Pairing of 4 active neutrons in orbits of a spherical Nilsson potential: quasi-spin bounds

Above a frozen core, the model keeps four levels (1p3/2, 0f5/2, 1p1/2, 0g9/2) at ε = 0, 0.7, 1.4, 4.4 MeV, with room for Ω = 2, 3, 1, 5 time-reversed pairs. All 4 neutrons are paired (seniority 0). With p_j pairs in level j, and S₊ = Σ S_j₊ creating a pair in any state,
H = 1.4 p₂ + 2.8 p₃ + 8.8 p₄ − G S₊S₋, G = 0.4 MeV.
Bound the lowest energy E in this sector.

Bounds are rounded outwards (lower ones down, upper ones up), and the terms that go into them to the safe side. Gaps come from the printed numbers, unless stated otherwise.

The levels are quasi-spins 1, 3/2, 1/2, 5/2, with S_j₊S_j₋ = p_j(Ω_j − p_j + 1). The Fermi sea p = (2, 0, 0, 0) gives E ≤ 0 − 0.4·(2·1) = −0.8. The total quasi-spin is ≤ 11/2, so its Casimir gives S₊S₋ ≤ 2·10 = 20 and E ≥ 0 − 0.4·20 = −8. The state φ that attains 20 fills each level to 2/11, and has energy (2/11)·51 − 8 ≤ 1.273.

Schur complement. The state φ draws 2 of 11 places without replacement, so its energy variance is (2·9/10)·[400.92/11 − (51/11)²] ≤ 26.9126. Orthogonal to φ the quasi-spin is ≤ 9/2, so S₊S₋ ≤ 1·9 and H ≥ 0 − 0.4·9 = −3.6. With φ's energy rounded down, the lower root of (1.2727 − E)(−3.6 − E) = 26.9126 gives E ≥ −6.896.

Cooper pairs as bosons. Since p_j ≥ S_j₊S_j₋/Ω_j, Cauchy–Schwarz shows that each pair has at least the energy z, for any z < 0 with G Σ Ω_j/(2ε_j − z) ≤ 1. At z = −2.0651 that sum is 0.4·(2/2.0651 + 3/3.4651 + 1/4.8651 + 5/10.8651) < 1, so E ≥ 2·(−2.0651) ≥ −4.131.

Two-level pieces. Write H as a sum of three pieces, each with one step of the spectrum and a share of G, so that E is at least the sum of their minima. With q pairs above level k, a piece is tridiagonal in q, for two quasi-spins that Perron–Frobenius makes maximal.
k | piece | quasi-spins | q | lowest ≥
1 | 1.4 q − 0.124 S₊S₋ | 1, 9/2 | 0 to 2 | −0.7859
2 | 1.4 q − 0.072 S₊S₋ | 5/2, 3 | 0 to 2 | −0.7695
3 | 6 q − 0.204 S₊S₋ | 3, 5/2 | 0 to 2 | −2.3876
Piece 1 has diagonal (−0.248, 0.036, 0.816) and off-diagonal −0.124·(√18, √32). Shifted by 0.7859, its pivots are 0.538, 0.307, 0.0011 > 0.
Piece 2 has diagonal (−0.576, 0.608, 2.08) and off-diagonal −0.072·(√48, √50). Shifted by 0.7695, its pivots are 0.194, 0.0915, 0.018 > 0.
Piece 3 has diagonal (−2.04, 3.756, 10.368) and off-diagonal −0.204·(√50, √48). Shifted by 2.3876, its pivots are 0.348, 0.157, 0.065 > 0.
Summing all three, E ≥ −3.943.

Barta. No off-diagonal element of H is positive, so E is at least the least local energy Hψ/ψ of any ψ > 0. With the amplitude Π x_j^p_j on each placement of the 2 pairs, Hψ/ψ = Σ 2ε_j p_j − G[2 + (Σ p_j/x_j)(Σ (Ω_j − p_j) x_j)]. For x = 1, 0.596, 0.42, 0.19, the five lowest of the 9 fillings p and the highest are
(2, 0, 0, 0): 0 − 0.4·(2 + 2·3.158) ≥ −3.327
(0, 1, 1, 0): 4.2 − 0.4·(2 + 4.0589·4.142) ≥ −3.325
(0, 2, 0, 0): 2.8 − 0.4·(2 + 3.3558·3.966) ≥ −3.324
(0, 0, 0, 2): 17.6 − 0.4·(2 + 10.52632·4.778) ≥ −3.318
(1, 1, 0, 0): 1.4 − 0.4·(2 + 2.6779·3.562) ≥ −3.216
(1, 0, 0, 1): 8.8 − 0.4·(2 + 6.2632·3.968) ≥ −1.941
So E ≥ −3.327.

The projected BCS state (S₁₊ + 0.6 S₂₊ + 0.41 S₃₊ + 0.17 S₄₊)²|0⟩/2! has a squared norm of about 4.54, the t² coefficient of (1 + t)² (1 + 0.36 t)³ (1 + 0.1681 t) (1 + 0.0289 t)⁵. It has ⟨p⟩ ≈ 1.05, 0.721, 0.119, 0.107 and, from unrounded values, Σ 2ε_j⟨p_j⟩ ≤ 2.28427 and ⟨S₊S₋⟩ ≥ 13.54242, so E ≤ 2.28427 − 0.4·13.54242 ≤ −3.1326. Barta's least and greatest local energies Hψ/ψ for a converged ψ > 0 (9 components, 10 ms) give −3.1367 ≤ E ≤ −3.1366, with ⟨p⟩ ≈ 1.06, 0.717, 0.120, 0.107. That upper bound is a gain of 2.3366 MeV on the sea, of which this projected state misses 0.17%.

The column G = 0.4 gives the gap from each lower bound above to −3.1366, as a share of that gain. The other two use their own gains, and retuned, unrounded bounds.
method | G = 0.1 | G = 0.4 | G = 1.6 | time
Casimir | 1981% | 208% | 37% | <1 ms
Schur | 3619% | 161% | 4.8% | <1 ms
bosons | 40% | 43% | 16% | 70 ms
two-level pieces | 228% | 35% | 1.6% | 20 ms
Barta | 68% | 8.1% | 0.64% | 20 ms